The total spin of the ground state of a Heisenberg magnet on a graph of seven sites and 13 bonds

Site i has spin sᵢ and spin vector Sᵢ (ħ = 1). How large can the total spin of a ground state be, and how much does a larger spin cost?
  (a) H = 2S₁·S₂ + 2S₁·S₃ + 2S₁·S₄ + 2S₁·S₅ + 2S₂·S₄ + S₂·S₅ + S₂·S₆ + 2S₃·S₄ + S₃·S₅ + S₃·S₆ + 2S₄·S₅ + S₅·S₆ + S₆·S₇, with all spins 1/2
  (b) H = S₁·S₂ + S₁·S₃ + S₁·S₄ + 2S₁·S₅ + 2S₂·S₄ + 2S₂·S₅ + S₂·S₆ + 2S₃·S₄ + S₃·S₅ + 2S₃·S₆ + 2S₄·S₅ + S₅·S₆ + S₆·S₇, with spin 1/2 on sites 1, 2, 3, 4, 5 and 7; 1 on site 6

(a) First take the state with
  S₂ + S₃ + S₅ (spin 3/2) and S₁ + S₄ + S₆ (spin 3/2) coupled to spin 0, with scalar product −15/4
  S₇ᶻ = 1/2
In a group of sites at its largest spin p, Sᵢ acts as sᵢ/p times the group's spin, and an inner bond gives sᵢsⱼ. A bond between separate factors of the state gives ⟨Sᵢᶻ⟩⟨Sⱼᶻ⟩. This gives ⟨H⟩ = 2·(−5/12) + 2·(−5/12) + 2·(1/4) + 2·(−5/12) + 2·(−5/12) + 1/4 − 5/12 + 2·(−5/12) + 1/4 − 5/12 + 2·(−5/12) − 5/12 = −21/4 = −5.25.

Over all pairs of a group with total spin S, Σ Sᵢ·Sⱼ = [S(S+1) − Σ sᵢ(sᵢ+1)]/2. Two groups of sites whose spins add up to p and q have, at total spin S, a scalar product of at least [S(S+1) − p(p+1) − q(q+1)]/2. When a block's field μ equals one of its allowed values of S, S(S+1)/2 − μS is least there. A multiplet of spin 3/2 or more has a member with Σᵢ Sᵢᶻ ≥ 3/2. On it, write H as the sum of the left sides in
  (3/2)(−S₇ᶻ) ≥ −3/4
  S₅·S₆ − (S₅ + S₆)ᶻ ≥ (2 − 2·(3/4))/2 − 1 = −3/4
  (1/2)[S₆·(S₂ + S₇) − (3/2)(S₂ + S₆ + S₇)ᶻ] ≥ (1/2)[(15/4 − 3/4 − 2)/2 − 9/4] = −7/8
  (1/2)[S₆·(S₃ + S₇) − (3/2)(S₃ + S₆ + S₇)ᶻ] ≥ −7/8
  (3/4)[(S₁ + S₄)·(S₂ + S₃) − (S₁ + S₂ + S₃ + S₄)ᶻ] ≥ (3/4)[(2 − 2·2)/2 − 1] = −3/2
  (1/4)[(S₁ + S₆)·(S₂ + S₃) − (S₁ + S₂ + S₃ + S₆)ᶻ] ≥ (1/4)[(2 − 2·2)/2 − 1] = −1/2
  (1/4)[(S₂ + S₃)·(S₄ + S₆) − (S₂ + S₃ + S₄ + S₆)ᶻ] ≥ −1/2
  S₁·S₂ + S₁·S₄ + S₁·S₅ + S₂·S₄ + S₂·S₅ + S₄·S₅ − (S₁ + S₂ + S₄ + S₅)ᶻ ≥ (2 − 4·(3/4))/2 − 1 = −3/2
  S₁·S₃ + S₁·S₄ + S₁·S₅ + S₃·S₄ + S₃·S₅ + S₄·S₅ − (S₁ + S₃ + S₄ + S₅)ᶻ ≥ −3/2
  3Σᵢ Sᵢᶻ ≥ 9/2
The shared terms add up: −3/2 − (1/2)·(3/2) − (1/2)·(3/2) + 3 = 0 for S₇ᶻ; −1 − 1 − 1 + 3 = 0 for S₅ᶻ; −1 − (1/2)·(3/2) − (1/2)·(3/2) − 1/4 − 1/4 + 3 = 0 for S₆ᶻ; 1/2 + 1/4 + 1/4 = 1 for S₂·S₆, S₃·S₆; 1/2 + 1/2 = 1 for S₆·S₇; −(1/2)·(3/2) − 3/4 − 1/4 − 1/4 − 1 + 3 = 0 for S₂ᶻ, S₃ᶻ; 3/4 + 1/4 + 1 = 2 for S₁·S₂, S₁·S₃, S₂·S₄, S₃·S₄; −3/4 − 1/4 − 1 − 1 + 3 = 0 for S₁ᶻ, S₄ᶻ; 1 + 1 = 2 for S₁·S₄, S₁·S₅, S₄·S₅. So its energy is at least −17/4 = −4.25.

Every ground state therefore has spin 1/2, and reaching spin 3/2 costs at least −17/4 + 21/4 = 1. Numerically (uncertified) the two energies are −5.409 and −3.689, so that is 58% of the true cost.

(b) First take the state with
  S₂ + S₃ + S₇ (spin 3/2) and S₄ + S₆ (spin 3/2) coupled to spin 0, with scalar product −15/4
  the singlet S₁·S₅ = −3/4
This gives ⟨H⟩ = 2·(−3/4) + 2·(−5/12) − 5/6 + 2·(−5/12) + 2·(−5/6) − 5/6 = −13/2 = −6.5.

If the spins of two groups of sites add up to p ≥ q, the scalar product of their spin vectors is at least −q(p + 1). A multiplet of spin 2 or more has a member with Σᵢ Sᵢᶻ ≥ 2. On it, write H as the sum of the left sides in
  −S₁·S₄ ≥ −1/4
  −S₁ᶻ ≥ −1/2
  −S₇ᶻ ≥ −1/2
  S₂·S₄ − (S₂ + S₄)ᶻ ≥ −3/4
  S₃·(S₄ + S₆) ≥ −(1/2)·(5/2) = −5/4
  S₆·(S₃ + S₇) − 2(S₃ + S₆ + S₇)ᶻ ≥ (6 − 2·2)/2 − 4 = −3
  S₁·S₂ + S₁·S₄ + S₁·S₅ + S₂·S₄ + S₂·S₅ + S₄·S₅ − (S₁ + S₂ + S₄ + S₅)ᶻ ≥ −3/2
  S₁·S₃ + S₁·S₄ + S₁·S₅ + S₃·S₄ + S₃·S₅ + S₄·S₅ − (S₁ + S₃ + S₄ + S₅)ᶻ ≥ −3/2
  S₂·S₅ + S₂·S₆ + S₅·S₆ − (S₂ + S₅ + S₆)ᶻ ≥ (2 − 2·(3/4) − 2)/2 − 1 = −7/4
  3Σᵢ Sᵢᶻ ≥ 6
Here −1 + 1 + 1 = 1 for S₁·S₄; −1 − 1 − 1 + 3 = 0 for S₁ᶻ, S₂ᶻ, S₄ᶻ, S₅ᶻ; −1 − 1·2 + 3 = 0 for S₇ᶻ; 1 + 1 = 2 for S₂·S₄, S₃·S₄, S₃·S₆, S₁·S₅, S₂·S₅, S₄·S₅; −1·2 − 1 + 3 = 0 for S₆ᶻ, S₃ᶻ. So its energy is at least −5.

Every ground state therefore has spin at most 1, and reaching spin 2 costs at least −5 + 13/2 = 3/2 = 1.5. Numerically the two energies are −6.894 and −3.786, so that is 48% of the true cost.